Ground-state phase diagram of the Ising model on the Shastry–Sutherland lattice

The infinite Shastry–Sutherland lattice has sites (1,−2), (−2,−1), (2,1), (−1,2), repeated with periods (6,0) and (0,6), with metric R² = x² + y². Each site has a spin σ = ±1, and H = Σ J σᵢσⱼ, counting each pair once, with couplings labelled by symmetry class.

class | R² | example | pairs per site
1 | 8 | (4,−1) to (2,1) | 1/2
2 | 10 | (2,1) to (−1,2) | 2
5 | 34 | (1,−2) to (−4,1) | 2
9 | 72 | (1,−2) to (−5,4) | 1

Bound the ground-state energy per site, E₀, for all real J₁, J₂, J₅ and J₉.

With spatial averages C = ⟨σᵢσⱼ⟩, the energy per site is E = (1/2)J₁C₁ + 2J₂C₂ + 2J₅C₅ + J₉C₉. An inequality that holds in every state of a small cluster can be averaged over all the cluster's symmetry images. That makes it a linear constraint on these moments in any configuration, periodic or not. Below, a, b, c, … are the values on a cluster's sites, in order, and brackets give the classes of their pairs.

On the triangle a (4,−1), b (2,1), c (−1,2) [ab in class 1; bc in 2; ac in 5], ⟨(a−b+c)²⟩ = 3 − 2C₁ − 2C₂ + 2C₅ ≥ 1, as the sum is odd, so L₁ = 1 − C₁ − C₂ + C₅ ≥ 0.
On the sites of L₁, (b+c−a)² ≥ 1 gives L₂ = 1 − C₁ + C₂ − C₅ ≥ 0.
On the triangle a (5,−4), b (2,1), c (−1,2) [bc in 2; ab in 5; ac in 9], (a−b+c)² ≥ 1 gives L₃ = 1 − C₂ − C₅ + C₉ ≥ 0.
On the sites of L₃, (a+b−c)² ≥ 1 gives L₄ = 1 − C₂ + C₅ − C₉ ≥ 0.
On the sites of L₃, (b+c−a)² ≥ 1 gives L₅ = 1 + C₂ − C₅ − C₉ ≥ 0.
On the sites of L₃, (a+b+c)² ≥ 1 gives L₆ = 1 + C₂ + C₅ + C₉ ≥ 0.
On (2,1), (−1,2), (1,4) [bc in 1; ab, ac in 2], (b+c−a)² ≥ 1 gives L₇ = 1 + C₁ − 2C₂ ≥ 0.
On (4,−1), (−1,2), (1,4) [bc in 1; ab, ac in 5], (b+c−a)² ≥ 1 gives L₈ = 1 + C₁ − 2C₅ ≥ 0.
On the sites of L₈, (a+b+c)² ≥ 1 gives L₉ = 1 + C₁ + 2C₅ ≥ 0.
On the sites of L₇, (a+b+c)² ≥ 1 gives L₁₀ = 1 + C₁ + 2C₂ ≥ 0.

These enclose a polytope with 9 vertices. As E is linear, its least value at a vertex bounds E₀ from below.

vertex | k with Lₖ = 0 | C₁ | C₂ | C₅ | C₉ | E
I | 1, 2, 3, 4, 5, 7, 8 | 1 | 1 | 1 | 1 | (J₁ + 4J₂ + 4J₅ + 2J₉)/2
II | 1, 2, 4, 5, 6, 9, 10 | 1 | −1 | −1 | 1 | (J₁ − 4J₂ − 4J₅ + 2J₉)/2
III | 4, 5, 7, 8, 9, 10 | −1 | 0 | 0 | 1 | (2J₉ − J₁)/2
IV | 1, 2, 3, 6 | 1 | 0 | 0 | −1 | (J₁ − 2J₉)/2
V | 1, 3, 6, 7, 9 | 0 | 1/2 | −1/2 | −1 | J₂ − J₅ − J₉
VI | 2, 3, 6, 8, 10 | 0 | −1/2 | 1/2 | −1 | J₅ − J₂ − J₉
VII | 3, 6, 7, 8, 9, 10 | −1 | 0 | 0 | −1 | (−J₁ − 2J₉)/2
VIII | 1, 4, 7, 9 | 0 | 1/2 | −1/2 | 0 | J₂ − J₅
IX | 2, 5, 8, 10 | 0 | −1/2 | 1/2 | 0 | J₅ − J₂

Periodic structures realize these:
I: σ = +1 everywhere.
II: σ = −1 only where x ≡ 0 mod 2 (4-site cell).
III: σ = −1 only where x ≡ 1 mod 3 (4-site cell).
IV: σ = −1 only where y ≡ 1, 2, 4, 11 mod 12 (8-site cell).
V: σ = −1 only where y ≡ 1, 2, 10, 11 mod 12 (8-site cell).
VI: σ = −1 only where y ≡ 1, 4, 8, 11 mod 12 (8-site cell).
VII: σ = −1 only where y ≡ 0, 3 mod 4 (8-site cell).
VIII: σ = −1 only where 3x + y ≡ 1, 3 mod 8 (16-site cell).
IX: σ = −1 only where x − y ≡ 1, 3 mod 8 (16-site cell).

As all 9 are realized, the bound is always exact. A realized vertex is a ground state wherever no adjacent vertex (in brackets) is lower, for example:
VII: J₁ + 2J₂ + 2J₅ + 2J₉ ≥ 0 (I), J₁ + 2J₉ ≥ 2J₂ + 2J₅ (II), J₉ ≥ 0 (III), J₁ + 2J₂ ≥ 2J₅ (V), J₁ + 2J₅ ≥ 2J₂ (VI).
VIII: J₁ + 2J₂ + 6J₅ + 2J₉ ≥ 0 (I), J₁ + 2J₉ ≥ 6J₂ + 2J₅ (II), 2J₅ + 2J₉ ≥ J₁ + 2J₂ (III), J₉ ≤ 0 (V).
IX: J₁ + 6J₂ + 2J₅ + 2J₉ ≥ 0 (I), J₁ + 2J₉ ≥ 2J₂ + 6J₅ (II), 2J₂ + 2J₉ ≥ J₁ + 2J₅ (III), J₉ ≤ 0 (VI).

The last table starts from the box in which each moment has its own range, and admits the Lₖ by cluster size. It counts the region's vertices and those that a structure realizes. The searches whose results were kept took 0.4 s.

inequalities | vertices | realized | relative volume
none | 16 | 2 | 9.60
up to 3 sites | 9 | 9 | 1.00